Ground state of 15 particles with the Yukawa repulsion exp(−r)/r on a sphere under gravity

15 identical classical particles lie on the sphere ρ² + z² = 1, each with the energy U = 2(1 + z) (ρ is the distance from the z axis). Each of the 105 pairs adds v = exp(−r)/r, with r the straight-line distance. Enclose the lowest energy E₀ over all configurations.

Bounds are rounded outwards (lower ones down, upper ones up). Gaps come from the printed bounds, and shares of the gap are rounded so that they add up.

The tangent in r² at r = 1.46 gives v ≥ 0.35471 − 0.091787r² (rounded outwards). All points lie in a ball of squared radius 1, so Σ_pairs r² ≤ 225, while U ≥ 0, and E₀ ≥ 16.5.

The best of 600 numerical descents (point group Cs), with its particles grouped by place on the meridian, and with distances and energies from the unrounded positions:
particles | ρ | z | azimuths φ (°) | nearest r | ΣU | Σv within
4 | 0.92 to 0.96 | 0.27 to 0.39 | 0 117 187 290 | 0.84 to 0.87 | 10.635 | 1.057
2 | 1 | −0.01 to −0.0001 | 59 239 | 0.82 to 0.86 | 3.971 | 0.068
4 | 0.89 to 0.91 | −0.47 to −0.41 | 11 106 156 321 | 0.72 to 0.77 | 4.498 | 1.704
2 | 0.757 | −0.654 | 209 268 | 0.709 | 1.385 | 0.632
1 | 0.626 | −0.78 | 59 | 0.722 | 0.441 | 0
2 | 0.349 | −0.937 | 150 327 | 0.697 | 0.251 | 0.714
Pairs between rows add 23.937. The total, verified and rounded up, gives E₀ ≤ 49.293.

Let K(x, x′) = Σ_m K_m(s, s′) cos m(φ − φ′), s being the place on the meridian. If each K_m is a positive semidefinite form in a few functions of s, then Σ_ij K, with i = j included, is a sum of squares. Subtracting it and sharing the one-body terms among the pairs gives E₀ ≥ 105 min [v − 2K(x, x′) + W(x) + W(x′)] with W = [U − K(x, x)]/14. With functions adapted to the trial configuration above, a semidefinite program picks K at sampled positions, and the minimum is then bounded rigorously on small cells that cover all positions. Its dual, the relaxed optimum, is a pair distribution that no configuration need have. The table gives its (uncertified) particle count and mean z in zones cut midway between the rows above. Gaps are relative to 15a|v′(a)| = 15.9, with a = 0.773 the median nearest distance.
functions for m = 0, 1, … | relaxed optimum | lower bound | gap | seconds
4 2 1 | 2.73 at 0.43, 0.44 at 0.07, 5.8 at −0.5, 4.7 at −0.66, 0.7 at −0.81, 0.63 at −0.91 | 43.76 | 35% | 5.6
6 3 2 1 | 2.36 at 0.42, 1.74 at 0.05, 6.84 at −0.41, 0.59 at −0.62, 0.42 at −0.83, 3.05 at −0.92 | 47.06 | 14% | 5.4
7 5 4 3 2 1 | 3.53 at 0.38, 1.54 at −0.02, 4.45 at −0.35, 1.82 at −0.65, 1.64 at −0.79, 2.02 at −0.92 | 48.900 | 2.5% | 8.4
10 8 6 5 4 3 3 2 1 | 4.74 at 0.3, 0.76 at −0.02, 5.32 at −0.44, 0.81 at −0.61, 0.43 at −0.79, 2.94 at −0.9 | 49.184 | 0.69% | 8.2
13 11 10 9 7 6 5 4 4 3 2 1 | 4.11 at 0.33, 1.5 at 0.01, 4.89 at −0.42, 1.4 at −0.66, 0.66 at −0.79, 2.44 at −0.92 | 49.204 | 0.56% | 14

A harmonic costs nothing on a thin ring where its own sum vanishes. On the trial's first row of 4, the unrounded angles give Σ_ij cos m(φ − φ′) = 0.04, 1.79, 0.04, 8.94, 1.57, 10.14, 0.49, 0.46, 2.47, 10.09, 5.34 for m = 1 to 11. Of the best kernel's gap of 0.089 (with shares from unrounded values), 32% is the trial's Σ_ij K, led by m = 3 (11%), m = 1 (8%), m = 5 (5%) and m = 0 (3%). Passing from sampled positions to whole cells loses 18%, and the rest is pairs above the minimum.

The number n of particles with z > cos(9π/16) ≈ −0.195 is 6 in the trial and 5.56 in the best kernel's relaxed optimum. Adding up the table's zones by their means would give 5.61, but the cut runs through a zone. Once n is fixed, pairs with two, one or no particles there can have separate minima. For n = 6 a new kernel gives 15 × 0.468763 + 54 × 0.468658 + 36 × 0.468584 ≥ 49.208. One more kernel is made for n = 0 to 5 together and one for n = 7 to 15 together (45 s in all), and each n takes the best bound from any kernel, the earlier ones included:
n | E, at least
0 | 49.219
1 | 49.217
2 | 49.215
3 | 49.213
4 | 49.211
5 | 49.209
6 | 49.208
7 | 49.210
8 | 49.220
9 | 49.229
10 | 49.238
11 | 49.247
12 | 49.256
13 | 49.265
14 | 49.273
15 | 49.282
No value of n is ruled out. In all, 49.208 ≤ E₀ ≤ 49.293, a gap of 0.53% against the tangent's 206%.